3-state Potts model on the half-garnet lattice, with J₁, J₂, J₃ and J₄

The infinite half-garnet lattice has sites (3,0,−2), (2,1,0), (−2,3,0), (0,2,1), (1,0,2), (0,−2,3), repeated with periods (4,4,4), (4,−4,4) and (−4,4,4), with metric R² = x² + y² + z². Each site has one of 3 colours s, and H = Σ J δ(sᵢ, sⱼ), counting each pair once, with couplings labelled by symmetry class.

class | R² | example | pairs per site
1 | 6 | (2,1,0) to (0,2,1) | 2
2 | 20 | (2,1,0) to (−2,3,0) | 2
3 | 22 | (−2,3,0) to (1,0,2) | 2
4 | 38 | (6,3,0) to (1,0,2) | 4

Bound the ground-state energy per site, E₀, for (J₁, J₂, J₃, J₄) = (−4, 1, −1, 1), (−6, 3, 2, 1) and (4, 1, −1, 1).

With spatial averages P = ⟨δ(sᵢ, sⱼ)⟩, the energy per site is E = 2J₁P₁ + 2J₂P₂ + 2J₃P₃ + 4J₄P₄. An inequality that holds in every state of a small cluster can be averaged over all the cluster's symmetry images. That makes it a linear constraint on these moments in any configuration, periodic or not. Below, a, b, c, … are the values on a cluster's sites, in order, and brackets give the classes of their pairs. Each step adds a constraint that the last optimum violates, and minimizes E again. The steps were picked from a wider search, with the final certificate known.

For (−4, 1, −1, 1), E = −8P₁ + 2P₂ − 2P₃ + 4P₄. Term by term, E ≥ −10 at the moments (P₁, P₂, P₃, P₄) = (1, 0, 1, 0).
On the triangle a (2,1,0), b (−2,3,0), c (0,2,1) [ac, bc in class 1; ab in 2], weights 1, 1, −1 give ⟨Σ N²⟩ = 3 − 4P₁ + 2P₂ ≥ 1, or L₁ = 1 − 2P₁ + P₂ ≥ 0. Here N is the total weight of the sites of one colour, and 3 integers with a given sum have the least Σ N² when as equal as possible. It was −1 at the last optimum; now linear programming gives E ≥ −8 at (1, 1, 1, 0).
On the triangle a (3,0,−2), b (−2,3,0), c (0,2,1) [bc in 1; ac in 3; ab in 4], weights 1, 1, −1 give ⟨Σ N²⟩ = 3 − 2P₁ − 2P₃ + 2P₄ ≥ 1, or L₂ = 1 − P₁ − P₃ + P₄ ≥ 0. It was −1; now E ≥ −6 at (1, 1, 0, 0).
On (3,0,−2), (2,1,0), (0,2,1) [ab, bc in 1; ac in 3], weights 1, −1, 1 give ⟨Σ N²⟩ = 3 − 4P₁ + 2P₃ ≥ 1, or L₃ = 1 − 2P₁ + P₃ ≥ 0. It was −1; now E ≥ −16/3 at (2/3, 1/3, 1/3, 0).
On the tetrahedron a (3,0,−2), b (2,1,0), c (−2,3,0), d (0,−2,3) [ab in 1; bc in 2; bd in 3; ac, ad, cd in 4], weights 1, −1, 1, 1 give ⟨Σ N²⟩ = 4 − 2P₁ − 2P₂ − 2P₃ + 6P₄ ≥ 1+1, or L₄ = 1 − P₁ − P₂ − P₃ + 3P₄ ≥ 0. It was −1/3; now E ≥ −5 at (3/4, 1/2, 1/2, 1/4).
The certificate is E + 5 = 3L₁ + L₂ + L₄, in which no term is negative. From above, a search of periodic cells suggests colour 1 where 2x + 2y − z ≡ 0, 5, 10, 11 mod 12; colour 2 for 2, 3, 4, 9; otherwise colour 3 (18-site cell). Per cell 27 of 36, 18 of 36, 18 of 36 and 18 of 72 pairs are alike, which matches the optimum, so E₀ = −5.
Relative to the ordering energy (a uniformly random configuration’s energy minus this one’s), −4/3 + 5 = 11/3, the gap went 136%, 82%, 27%, 9.1%, 0, and dropping one constraint reopens it to 27% (L₁), 9.1% (L₂) or 9.1% (L₄). For general couplings the multipliers are (J₁ + 6J₂ + 2J₃ + 6J₄)/2 on L₁, (−3J₁ − 6J₂ − 6J₃ − 10J₄)/2 on L₂, −J₁ − 2J₂ − 2J₄ on L₃ and (J₁ + 2J₂ + 2J₃ + 6J₄)/2 on L₄. Varying J₂ alone, the proof holds for 0 ≤ J₂ ≤ 1. Below 0 the structure is beaten by colour 1 everywhere, with moments (1, 1, 1, 1).

For (−6, 3, 2, 1), E = −12P₁ + 6P₂ + 4P₃ + 4P₄. With L₁ to L₄, E ≥ −6 at (1/2, 0, 0, 0).
On the sites of L₄, unit weights give ⟨Σ N²⟩ = 4 + 2P₁ + 2P₂ + 2P₃ + 6P₄ ≥ 4+1+1, or L₅ = −1 + P₁ + P₂ + P₃ + 3P₄ ≥ 0. It was −1/2; now E ≥ −16/3 at (1/2, 0, 0, 1/6).
The certificate is E + 16/3 = (14/3)L₁ + 2L₃ + (4/3)L₅ + (2/3)P₃. Take colour 1 where 3x + 4z ≡ 0, 1, 5, 10, 12, 14, 19, 23 mod 24; colour 2 for 3, 7, 8, 9, 13, 18, 20, 22; otherwise colour 3 (36-site cell). Per cell 36 of 72, 0 of 72, 0 of 72 and 24 of 144 pairs are alike, which matches the optimum, so E₀ = −16/3.
Relative to the ordering energy, 2/3 + 16/3 = 6, the gap went 11%, 0, and dropping one constraint reopens it to 22% (L₁), 11% (L₃) or 11% (L₅). The simpler choice of colour 1 at (−1,4,−6), (−2,3,0), (0,2,1), (−1,4,2), (−2,3,8), (0,2,9); colour 2 at (−2,5,−4), (4,−2,−3), (5,4,−2), (1,0,2), (0,−2,3), (2,−1,4), (3,0,6), (4,2,7), (2,1,8); otherwise colour 3, with periods (8,0,0), (0,8,0), (0,0,16) (24-site cell) has moments (13/24, 1/12, 1/12, 1/6), so the certificate's nonzero terms are L₅ = 5/24 and P₃ = 1/12, and it lies (4/3)·(5/24) + (2/3)·(1/12) = 1/3 above the lower bound.

For (4, 1, −1, 1), E = 8P₁ + 2P₂ − 2P₃ + 4P₄. With L₁ to L₅, E ≥ −2 at (0, 0, 1, 0).
On a (6,−3,4), b (3,0,6), c (0,−2,3), d (2,1,0), e (5,4,−2), f (8,2,1) [ab, bc, cd, de, ef in 3; fa in 4], one of a = b, b = c, c = d, d = e, e = f, f ≠ a must fail. Their failure rates obey 5(1 − P₃) + (P₄) ≥ 1, or L₆ = 4 − 5P₃ + P₄ ≥ 0. It was −1; now E ≥ −11/8 at (0, 0, 13/16, 1/16).
On a (3,0,−2), b (4,2,−1), c (2,1,0), d (0,2,1), e (1,0,2) [ab, ac, bc, cd, ce, de in 1; ae, bd in 2; ad, be in 3], unit weights give ⟨Σ N²⟩ = 5 + 12P₁ + 4P₂ + 4P₃ ≥ 4+4+1, or L₇ = −1 + 3P₁ + P₂ + P₃ ≥ 0. It was −3/16; now E ≥ −6/5 at (0, 1/5, 4/5, 0).
On (−5,0,−2), (−2,3,0), (1,0,2) [ab, bc in 3; ac in a further class 6, with R² = 52], weights 1, −1, 1 give ⟨Σ N²⟩ = 3 − 4P₃ + 2P₆ ≥ 1, or 1 − 2P₃ + P₆ ≥ 0. On the tetrahedron a (3,0,−2), b (6,3,0), c (0,2,1), d (1,0,2) [cd in 1; ad in 2; ab, ac in 3; bd in 4; bc in a further class 4′, with R² = 38], weights −1, 1, 1, 1 give ⟨Σ N²⟩ = 4 + 2P₁ − 2P₂ − 4P₃ + 2P₄ + 2P₄′ ≥ 1+1, or 1 + P₁ − P₂ − 2P₃ + P₄ + P₄′ ≥ 0. On the tetrahedron a (−2,−5,0), b (−6,1,0), c (0,2,1), d (1,0,2) [cd in 1; ad in 4; bc in 4′; ab in 6; ac, bd in a further class 7, with R² = 54], weights 1, −1, 1, 1 give ⟨Σ N²⟩ = 4 + 2P₁ + 2P₄ − 2P₄′ − 2P₆ ≥ 1+1, or 1 + P₁ + P₄ − P₄′ − P₆ ≥ 0. Adding these three cancels P₄′ and P₆ and leaves L₈ = 3 + 2P₁ − P₂ − 4P₃ + 2P₄ ≥ 0. It was −2/5; now E ≥ −21/23 at (3/46, 0, 37/46, 1/23).
On (−5,0,−2), (0,2,1), (−1,−4,2) [ab in 4; bc in 4′; ac in a further class 5′, with R² = 48], weights 1, 1, −1 give ⟨Σ N²⟩ = 3 + 2P₄ − 2P₄′ − 2P₅′ ≥ 1, or 1 + P₄ − P₄′ − P₅′ ≥ 0. On a (−4,2,−1), b (2,1,0), c (−2,3,0), d (0,2,1), e (1,0,2) [ac, bd, be, cd, de in 1; ad, bc in 2; ce in 3; ae in 4; ab in 4′], unit weights give ⟨Σ N²⟩ = 5 + 10P₁ + 4P₂ + 2P₃ + 2P₄ + 2P₄′ ≥ 4+4+1, or −2 + 5P₁ + 2P₂ + P₃ + P₄ + P₄′ ≥ 0. On a (2,−1,−4), b (3,0,−2), c (2,1,0), d (−2,3,0), e (0,2,1) [ab, bc, ce, de in 1; ac, cd in 2; be in 3; ae, bd in 4; ad in 5′], unit weights give ⟨Σ N²⟩ = 5 + 8P₁ + 4P₂ + 2P₃ + 4P₄ + 2P₅′ ≥ 4+4+1, or −2 + 4P₁ + 2P₂ + P₃ + 2P₄ + P₅′ ≥ 0. Adding these three cancels P₄′ and P₅′ and leaves L₉ = −3 + 9P₁ + 4P₂ + 2P₃ + 4P₄ ≥ 0. It was −29/46; now E ≥ −20/37 at (1/37, 3/37, 31/37, 7/37).
On the tetrahedron a (2,1,0), b (6,3,0), c (0,2,1), d (1,0,2) [ac, ad, cd in 1; ab in 2; bd in 4; bc in 4′], unit weights give ⟨Σ N²⟩ = 4 + 6P₁ + 2P₂ + 2P₄ + 2P₄′ ≥ 4+1+1, or −1 + 3P₁ + P₂ + P₄ + P₄′ ≥ 0. On the tetrahedron a (−5,0,−2), b (2,1,0), c (−2,3,0), d (0,2,1) [bd, cd in 1; bc in 2; ac in 3; ad in 4; ab in 7], weights −1, 1, 1, 1 give ⟨Σ N²⟩ = 4 + 4P₁ + 2P₂ − 2P₃ − 2P₄ − 2P₇ ≥ 1+1, or 1 + 2P₁ + P₂ − P₃ − P₄ − P₇ ≥ 0. On the tetrahedron a (−2,−5,0), b (−6,1,0), c (0,2,1), d (1,0,2) [cd in 1; ad in 4; bc in 4′; ab in 6; ac, bd in 7], weights 1, −1, 1, 1 give ⟨Σ N²⟩ = 4 + 2P₁ + 2P₄ − 2P₄′ − 2P₆ ≥ 1+1, or 1 + P₁ + P₄ − P₄′ − P₆ ≥ 0. On a (−5,0,−2), b (−4,2,−1), c (−2,−5,0), d (0,2,1), e (1,0,2) [ab, de in 1; bd in 2; ac, ad, be, ce in 4; ae in 6; bc, cd in 7], unit weights give ⟨Σ N²⟩ = 5 + 4P₁ + 2P₂ + 8P₄ + 2P₆ + 4P₇ ≥ 4+4+1, or −2 + 2P₁ + P₂ + 4P₄ + P₆ + 2P₇ ≥ 0. Adding these four with weights 1, 2, 1 and 1 cancels P₄′, P₆ and P₇ and leaves 10P₁ + 4P₂ − 2P₃ + 4P₄ ≥ 0, or L₁₀ = 5P₁ + 2P₂ − P₃ + 2P₄ ≥ 0. It was −6/37; now E ≥ −1/2 at (0, 1/4, 3/4, 1/8).
The certificate is E + 1/2 = (2/3)L₈ + (1/2)L₉ + (1/3)L₁₀ + (1/2)P₁. Take colour 1 at (2,−1,−4), (−3,4,−2), (4,2,−1), (−2,−5,0), (−6,1,0), (0,2,1), (7,4,2), (0,−2,3), (−2,5,4), (4,6,5), (3,0,6), (1,0,10); colour 2 at (0,−2,−5), (3,0,−2), (−4,2,−1), (6,3,0), (0,−6,1), (1,0,2), (−1,4,2), (−2,−3,4), (2,7,4), (4,−2,5), (5,4,6), (2,1,8); otherwise colour 3, with periods (8,0,−8), (0,8,−8), (8,8,8) (36-site cell). Per cell 0 of 72, 18 of 72, 54 of 72 and 18 of 144 pairs are alike, which matches the optimum, so E₀ = −1/2.
Relative to the ordering energy, 4 + 1/2 = 9/2, the gap went 33%, 19%, 16%, 9.2%, 0.90%, 0, and dropping one constraint reopens it to 4.5% (L₈), 3.7% (L₉) or 0.90% (L₁₀). As P₃ = 3/4 + (1/4)L₉ − (1/2)L₁₀ + (1/4)P₁, any configuration within ε of E₀ has 3/4 − (3/2)ε ≤ P₃ ≤ 3/4 + (1/2)ε.

The searches whose results were kept took 0.4 s.